Lowest level of a quantum-well structure with 250 meV barriers

In this cross-section the outer rectangles reach to infinity. The inner columns are 3, 3 and 5 nm wide, and the inner rows, from the top, 6 and 8 nm high.

  1    2   [3]  [4]   5
  6   [7]  [8]   9   10
 11  [12] [13] [14] [15]
 16   17  [18] [19]  20

Brackets mark the well material, with V = 0 and effective mass m = 0.067. Elsewhere V = 250 meV and m = 0.092. Bound the lowest level E of −∇·c∇ + V in the plane, where c = (38.1/m) meV·nm², and its binding energy below the continuum of the quantum wells. Then bound the probabilities of some well-occupied rectangles.

Bounds, including those on the binding energy and probabilities, are rounded outwards (lower ones down, upper ones up). Gaps, binding energies and the probabilities' ranges come from the printed bounds.

In meV and nm, c = 568.7 in the well and 414.1 outside. Motion along any one column or row costs at least that line's one-dimensional lowest level ε.

line | well widths | ε ≥
column 1, 6, 11, 16 | no well | 250
column 2, 7, 12, 17 | 14 nm | 18.2
column 3, 8, 13, 18 | unbounded | 0
column 4, 9, 14, 19 | unbounded and unbounded | 0
column 5, 10, 15, 20 | 8 nm | 41.9
row 1, 2, 3, 4, 5 | 8 nm | 41.9
row 6, 7, 8, 9, 10 | 6 nm | 61
row 11, 12, 13, 14, 15 | unbounded | 0
row 16, 17, 18, 19, 20 | 8 nm | 41.9

The outermost lines put the continuum's edge between 41.9496 and 41.9497. With ε as the potential along the other axis, and the smaller c throughout, the adiabatic bound is E ≥ 18.2 by columns and 20.0 by rows. Hard walls around an 8 nm strip give E ≤ 568.7×π²/64 ≤ 87.8, too high to show binding.

Hersch's method gives each shared border its own number p, and adds p∫ψ² over that border to the energy on one side and −p∫ψ² on the other, which changes nothing in total. Each rectangle then separates into intervals with these Robin coefficients at their ends (c∂ψ/∂n + pψ = 0), and E is at least the lowest rectangle's level. The table gives each interval's two coefficients and its ground state, with rounded constants and coordinates measured within the rectangle, and adds up the exact levels, each rounded down.

rectangle | x ends: ground state | y ends: ground state | level ≥
1 | (open, −200): exp(0.483x) | (−220, open): exp(−0.531y) | 250 − 96.6 − 116.9 = 36.5
2 | (200, −225): cosh(0.546x + 1.4) | (−195, open): exp(−0.471y) | 250 − 123.4 − 91.9 = 34.7
3 | (225, −15): cos(0.285x − 0.95) | (−85, open): exp(−0.149y) | 46.1 − 12.8 = 33.3
4 | (15, 295): sin(0.247(5−x) + 0.44) | (0, open): 1 | 34.6
5 | (−295, open): exp(−0.712x) | (−10, open): exp(−0.0241y) | 250 − 210.2 − 0.3 = 39.5
6 | (open, −295): exp(0.712x) | (−55, 220): sinh(0.0481(6−y) + 0.091) | 250 − 210.2 − 1.0 = 38.8
7 | (295, −50): sin(0.260x + 0.46) | (−75, 195): sinh(0.0843(6−y) + 0.25) | 38.4 − 4.1 = 34.3
8 | (50, 150): cos(0.320x − 0.27) | (−115, 85): cosh(0.208(6−y) + 0.91) | 58.0 − 24.6 = 33.4
9 | (−150, 10): cosh(0.377(5−x) + 0.064) | (−255, 0): cosh(0.617(6−y)) | 250 − 59.0 − 157.5 = 33.5
10 | (−10, open): exp(−0.0241x) | (−295, 10): cosh(0.713(6−y) + 0.034) | 250 − 0.3 − 210.3 = 39.4
11 | (open, −310): exp(0.749x) | (155, 55): sin(0.205y + 0.50) | 250 − 232.1 + 17.4 = 35.3
12 | (310, −90): sin(0.175x + 0.31) | (90, 75): cos(0.174y − 0.74) | 17.4 + 17.1 = 34.5
13 | (90, −20): cos(0.178x − 0.73) | (45, 115): cos(0.166y − 0.44) | 17.9 + 15.6 = 33.5
14 | (20, 45): cos(0.146x − 0.24) | (50, 255): sin(0.197(8−y) + 0.41) | 12.1 + 22.0 = 34.1
15 | (−45, open): exp(−0.0791x) | (200, 295): sin(0.257(8−y) + 0.46) | −3.6 + 37.4 = 33.8
16 | (open, −255): exp(0.616x) | (open, −155): exp(0.374y) | 250 − 157.1 − 58.1 = 34.8
17 | (255, −285): cosh(0.689x + 1.4) | (open, −90): exp(0.217y) | 250 − 196.9 − 19.6 = 33.5
18 | (285, −50): sin(0.256x + 0.47) | (open, −45): exp(0.0791y) | 37.2 − 3.6 = 33.6
19 | (50, 220): cos(0.261x − 0.33) | (open, −50): exp(0.0879y) | 38.6 − 4.4 = 34.2
20 | (−220, open): exp(−0.531x) | (open, −200): exp(0.483y) | 250 − 116.9 − 96.6 = 36.5

Hence E ≥ 33.3, set by rectangle 3. Subdividing tightens this. Each row below uses the optimal p on its grid for the lower bound, and Rayleigh–Ritz with piecewise biquadratic functions for the upper one. Those end in exponential tails.

parts per inner side | per open side | numbers p | lower | upper | gap/binding | time
1 | 1 | 31 | 34.10 | 40.73 | 112% | 9 ms
2 | 2 | 142 | 35.62 | 36.44 | 14% | 30 ms
4 | 4 | 604 | 35.91 | 36.06 | 2.5% | 0.2 s
8 | 8 | 2488 | 36.005 | 36.040 | 0.59% | 0.4 s
16 | 17 | 10676 | 36.0299 | 36.0386 | 0.15% | 3.5 s

It binds by 5.9110 to 5.9198 meV (the table divides by the first), where the adiabatic bound allows 22.0 and the certificate 8.7.

Add a potential ±v where the ground state has probability P. As a trial state it gives E(±v) ≤ E ± vP, so with E ≤ 36.0386, Hersch's lower bounds on E(+v) and E(−v) confine P.

place | v | E(+v) ≥ | E(−v) ≥ | proved range of P | best trial state
14 | 2 | 36.5396 | 35.4516 | 25.0% to 29.4% | 27.2%
15 | 1 | 36.2070 | 35.7877 | 16.8% to 25.1% | 20.9%
19 | 2 | 36.3521 | 35.6253 | 15.6% to 20.7% | 18.1%
13 | 5 | 36.6529 | 35.2977 | 12.2% to 14.9% | 13.5%
the barrier | 5 | 36.2111 | 35.7952 | 3.4% to 4.9% | 4.2%